Six quantum particles joined as a network of 10 bonds: bounds from springs

Six distinguishable particles of mass 1 move in the three-dimensional continuum at zero total momentum. They are bonded along 12, 15, 23, 24, 25, 26, 34, 45, 46, 56, and H = Σpᵢ²/2mᵢ + Σ_bonds v(r), with ħ = 1. Bound the ground-state energy E for v = −1/r and v = r⁴.

Bounds are rounded outwards (lower ones down, upper ones up), and the constants in their formulas in the safe direction. Percentages come from the printed numbers.

If the kinetic energy is at least Σap², with each p conjugate to its bond, then E is at least the sum of the lowest levels e(a) of ap² + v. The naive split divides each particle's 1/2m equally among its bonds. Any springs kr²/2 on the bonds give a split that wastes nothing: if their ground state has ⟨r²⟩ = (3/2)D on a bond, then a = kD²/2 and p = Σₗ⟨rₗ·r⟩pₗ/⟨r²⟩ (optimized Hall–Post). In the tables D, a and e are rounded down in turn, and sums count each bond of a row. For k = 1 the normal modes' z = ω² solve (z − 6)(z² − 7z + 9)(z² − 7z + 11) = 0, and are 1.70, 2.38, 4.62, 5.30, 6, so Σω = ΣD ≈ 9.75.
bonds | naive a | D | a
12, 23 | 1/4 + 1/10 = 7/20 | 1.04710 | 0.54820
15, 34 | 1/4 + 1/8 = 3/8 | 1.06511 | 0.56722
24, 25 | 1/10 + 1/8 = 9/40 | 0.86759 | 0.37635
26 | 1/10 + 1/6 = 4/15 | 0.93520 | 0.43729
45 | 1/8 + 1/8 = 1/4 | 0.92450 | 0.42735
46, 56 | 1/8 + 1/6 = 7/24 | 0.96400 | 0.46464

For v = −1/r, scaling gives e(a) = −0.25/a. The best springs obey k ∝ 1/D^(3/2), solved by iteration (0.05 s) and rounded.
bond | naive e | e at k = 1 | tuned k | D | a | e
12 (×2) | −0.7143 | −0.4561 | 0.61 | 1.2976 | 0.5135 | −0.4869
15 (×2) | −0.6667 | −0.4408 | 0.59 | 1.3237 | 0.5168 | −0.4838
24 (×2) | −1.1112 | −0.6643 | 1 | 0.9306 | 0.4330 | −0.5774
26 | −0.9375 | −0.5718 | 0.89 | 1.0041 | 0.4486 | −0.5573
45 | −1.0000 | −0.5851 | 0.91 | 0.9888 | 0.4448 | −0.5621
46 (×2) | −0.8572 | −0.5381 | 0.85 | 1.0389 | 0.4587 | −0.5451
Summing over bonds gives E ≥ −8.6363 (naive), −5.3555 (k = 1) and −5.3058 (tuned k). Parabolas α + 0.135 kr²/2 that touch v lie above it, so envelope theory gives Σα + (3/2)Σω ≤ −7.0786 + 12.8496 × √0.135, and E ≤ −2.3573. A Gaussian with variances sD has ⟨H⟩ ≤ 3.2124/s − 7.6060/√s, so E ≤ −4.5021 at s = 0.714. Write it as exp(−ρ²/4s). Any function of this hyperradius ρ sees at most −0.85664∇² − 27.955/ρ in 15 dimensions, the operator that reproduces those terms, so E ≤ −4.6544. A sum of 50 Gaussians reaches −4.9013 (8.5 s).
Thus −5.3058 ≤ E ≤ −4.9013. Relative to the best upper bound, the three splits fall short by 76%, 9.3% and 8.3%, and the envelope misses by 52%. Tuning the springs closes 11% of the gap left at k = 1.

For v = r⁴, scaling gives e(a) ≥ 3.79967 a^(2/3). The best springs obey k ∝ D, solved by iteration (0.05 s) and rounded.
bond | naive e | e at k = 1 | tuned k | D | a | e
12 (×2) | 1.887 | 2.54510 | 0.99 | 1.06233 | 0.55862 | 2.57725
15 (×2) | 1.975 | 2.60363 | 1 | 1.07855 | 0.58163 | 2.64754
24 (×2) | 1.405 | 1.98064 | 0.85 | 0.91267 | 0.35401 | 1.90147
26 | 1.574 | 2.18906 | 0.91 | 0.97809 | 0.43528 | 2.18235
45 | 1.507 | 2.15576 | 0.9 | 0.96995 | 0.42336 | 2.14232
46 (×2) | 1.671 | 2.27941 | 0.93 | 1.00486 | 0.46953 | 2.29538
Summing over bonds gives E ≥ 16.957 (naive), 23.16238 (k = 1) and 23.16795 (tuned k). Parabolas α + 3.47 kr²/2 that touch v lie below it, so envelope theory gives Σα + (3/2)Σω ≥ −6.603 + 14.166 × √3.47, and E ≥ 19.785. A Gaussian with variances sD has ⟨H⟩ ≤ 3.5416/s + 152.50 s², so E ≤ 23.460 at s = 0.226. Functions of its hyperradius see at most −0.94443∇² + 0.59804 ρ⁴ in 15 dimensions, so E ≤ 23.370. A sum of 50 Gaussians reaches 23.277 (2.1 s).
Thus 23.16795 ≤ E ≤ 23.277. Relative to the best upper bound, the three splits fall short by 27%, 0.49% and 0.47%, and the envelope misses by 15%. Tuning the springs closes 5% of the gap left at k = 1.